One hole at infinite repulsion on a graph of six sites and nine bonds

Five electrons, at most one to a site, move with the hopping T for each spin, whose one-particle matrix is also called T. For this Hamiltonian H, enclose the lowest eigenvalue E₀, and compare it with the fully polarized states, for
  (a) T = (c₁†c₂ + c₂†c₃ + c₂†c₄ + c₂†c₅ + c₂†c₆ + c₃†c₆ + c₄†c₅ + c₄†c₆ + c₅†c₆ + h.c.)
  (b) T = (2c₁†c₂ + 2c₂†c₃ + 2c₂†c₄ + 2c₂†c₅ + 2c₂†c₆ + 3c₃†c₆ + 3c₄†c₅ + 3c₄†c₆ + 3c₅†c₆ + h.c.)
  (c) T = (2c₁†c₂ + 3c₂†c₃ + c₂†c₄ + c₂†c₅ + 3c₂†c₆ + c₃†c₆ + c₄†c₅ + 2c₄†c₆ + 2c₅†c₆ + h.c.)
  (d) T = (2c₁†c₂ + 3c₂†c₃ + 3c₂†c₄ + 2c₂†c₅ + c₂†c₆ + 2c₃†c₆ + 3c₄†c₅ + c₄†c₆ + c₅†c₆ + h.c.)

Bounds are rounded outwards (lower ones down, upper ones up). Percentages come from the rounded numbers as printed.

(a) Split a state by the hole's site. Each hop maps one part unitarily onto another, so by Cauchy–Schwarz the energy is at least that of one particle whose amplitudes are the parts' norms, with every hopping negative (Nagaoka). For a positive vector, the least ratio of image to vector bounds that matrix from below. The negative hoppings map (8, 25, 14, 20, 20, 23) to (−25, −85, −48, −68, −68, −79), so E₀ ≥ −79/23 ≥ −3.4348.

Among polarized electrons the hole moves with −T. Here −T already has only negative hoppings, so a polarized state is a ground state. The amplitudes (2, 7, 4, 6, 6, 7) go to (−7, −25, −14, −20, −20, −23), and ⟨H⟩ = −646/190 = −17/5 = −3.4.

Hence −3.4348 ≤ E₀ ≤ −3.4, a gap of 1.0% of the trial energy's depth below the spectrum's mean (at 0). Numerically (uncertified) E₀ ≈ −3.4037, so the lower bound has 89% of the slack.

(b) The negative hoppings map (4, 17, 11, 17, 17, 20) to (−34, −138, −94, −145, −145, −169), so E₀ ≥ −94/11 ≥ −8.5455.

Here −T already has only negative hoppings, so a polarized state is a ground state. The amplitudes (1, 5, 3, 5, 5, 6) go to (−10, −40, −28, −43, −43, −49), and ⟨H⟩ = −1018/121 ≤ −8.4132.

Hence −8.5455 ≤ E₀ ≤ −8.4132, a gap of 1.6% of the trial energy's depth below the spectrum's mean (at 0). Numerically E₀ ≈ −8.4255, so the lower bound has 91% of the slack.

(c) The negative hoppings map (7, 21, 13, 11, 11, 19) to (−42, −132, −82, −70, −70, −120), so E₀ ≥ −70/11 ≥ −6.3637.

Here −T already has only negative hoppings, so a polarized state is a ground state. The amplitudes (3, 8, 5, 4, 4, 7) go to (−16, −50, −31, −26, −26, −45), and ⟨H⟩ = −1126/179 ≤ −6.2905.

Hence −6.3637 ≤ E₀ ≤ −6.2905, a gap of 1.2% of the trial energy's depth below the spectrum's mean (at 0). Numerically E₀ ≈ −6.3019, so the lower bound has 84% of the slack.

(d) The negative hoppings map (6, 18, 11, 15, 13, 10) to (−36, −126, −74, −103, −91, −68), so E₀ ≥ −7.

Here −T already has only negative hoppings, so a polarized state is a ground state. The amplitudes (2, 7, 4, 6, 5, 4) go to (−14, −48, −29, −40, −36, −26), and ⟨H⟩ = −1004/146 = −502/73 ≤ −6.8767.

Hence −7 ≤ E₀ ≤ −6.8767, a gap of 1.8% of the trial energy's depth below the spectrum's mean (at 0). Numerically E₀ ≈ −6.8831, so the lower bound has 95% of the slack.